Temple and Schur bounds for Fe₄ as a sulfide-bridged chain

Sites 1, 4 are Fe³⁺ (s = 5/2); sites 2, 3 are Fe²⁺ (s = 2). H = Σ J Sᵢ·Sⱼ over 3 bonds (model values, cm⁻¹):
J = 280 on 3–4
J = 250 on 1–2
J = 120 on 2–3
Bound E(S), the lowest energy of total spin S, and find the ground state's spin.

Bounds are rounded outwards (lower ones down, upper ones up), and the squared elements w and the terms of Schur's sum are rounded up. Errors and differences come from the printed numbers.

With S(…) summing spins, H is H₀ = 250 S₁·S₂ + 280 S₃·S₄ plus V = 120 S₂·S₃. If S(1,2) and S(3,4) have spins a and b, H₀ has Kambe's levels ε = 125 a(a+1) + 140 b(b+1) − 3908.75. Also 120 S₂·S₃ ≥ −120×2×(2 + 1) = −720.

By Weyl, a sector's nth level is at least its nth ε − 720; ρ is this bound for n = 2. Its first Kambe state has ⟨H⟩ = η ≥ E, where each bond of V adds J × projection factors × the dot product of the groups it joins. V's squared elements w to other states follow from 6j symbols, and only nonzero ones are listed. Temple gives E ≥ η − Σw/(ρ − η) if η < ρ. The Schur complement gives E ≥ L if L < ρ and Σ w/(ε − 720 − L) ≤ η − L.

S = 0, 5 multiplets: (a, b) = (1/2, 1/2) at ε = −3710, (3/2, 3/2) at −2915, (5/2, 5/2) at −1590, (7/2, 7/2) at 265, …
  η = −3710 + 120×(−4/3)×(−4/3)×(−3/4) = −3870, and ρ = −3635.
  To (3/2, 3/2) at −2915: w = 120²×98/9 = 156800
  Temple: E ≥ −3870 − 156800/235 ≥ −4538, worse than Weyl's −4430.
  Schur: L = −4166 works, as 156800/531 ≤ 295.3 ≤ 296.

S = 1, 13 multiplets: (a, b) = (1/2, 1/2) at ε = −3710, (3/2, 1/2) at −3335, (1/2, 3/2) at −3290, (3/2, 3/2) at −2915, …
  η = −3710 + 120×(−4/3)×(−4/3)×(1/4) = −10970/3, between −3656.7 and −3656.6, and ρ = −4055.
  To (3/2, 1/2) at −3335: w = 120²×224/81 < 39823
  To (1/2, 3/2) at −3290: w = 120²×224/81 < 39823
  To (3/2, 3/2) at −2915: w = 120²×490/81 < 87112
  Temple fails, as η ≥ ρ.
  Schur: L = −4225 works, as 39823/170 + 39823/215 + 87112/590 ≤ 234.3 + 185.3 + 147.7 = 567.3 ≤ 568.3.

S = 2, 18 multiplets: (a, b) = (3/2, 1/2) at ε = −3335, (1/2, 3/2) at −3290, (3/2, 3/2) at −2915, (5/2, 1/2) at −2710, …
  η = −3335 + 120×(2/15)×(−4/3)×(3/4) = −3351, and ρ = −4010.
  To (1/2, 3/2) at −3290: w = 120²×49/9 = 78400
  To (3/2, 3/2) at −2915: w = 120²×28/225 = 1792
  To (5/2, 1/2) at −2710: w = 120²×64/25 = 36864
  To (5/2, 3/2) at −2290: w = 120²×98/25 = 56448
  Temple fails, as η ≥ ρ.
  Schur: L = −4128 works, as 78400/118 + 1792/493 + 36864/698 + 56448/1118 ≤ 664.5 + 3.7 + 52.9 + 50.5 = 771.6 ≤ 777. Weyl's −4055 is better.

Diagonalization certifies −4020.339 ≤ E(0) ≤ −4020.338. Errors from that upper end, relative to η − E ≈ −3870 + 4020.338 = 150.338, with Schur and Ritz keeping the lowest Kambe states exactly:
  Weyl: ≥ −4430 (272%)
  Temple: ≥ −4538 (344%)
  1 state: ≥ −4166 (96.9%), ≤ −3870 (100%)
  2 states: ≥ −4022.7 (1.6%), ≤ −4013.7 (4.4%)
  3 states: ≥ −4020.345 (<0.01%), ≤ −4020.284 (0.036%)
Second-order perturbation theory, −3870 − 156800/795 ≈ −4067, is too low by 31% of η − E.

For other spins Weyl gives E(3) ≥ −3635 from (3/2, 3/2), E(4) ≥ −3010 from (5/2, 3/2), E(5) ≥ −2310 from (5/2, 5/2), and no less for the rest. That leaves S = 0, 1 and 2 open. With every sector diagonalized, E(0) ≤ −4020.338 and any other spin has E ≥ −3930.8, so 0 is lowest, by at least 89.538 cm⁻¹.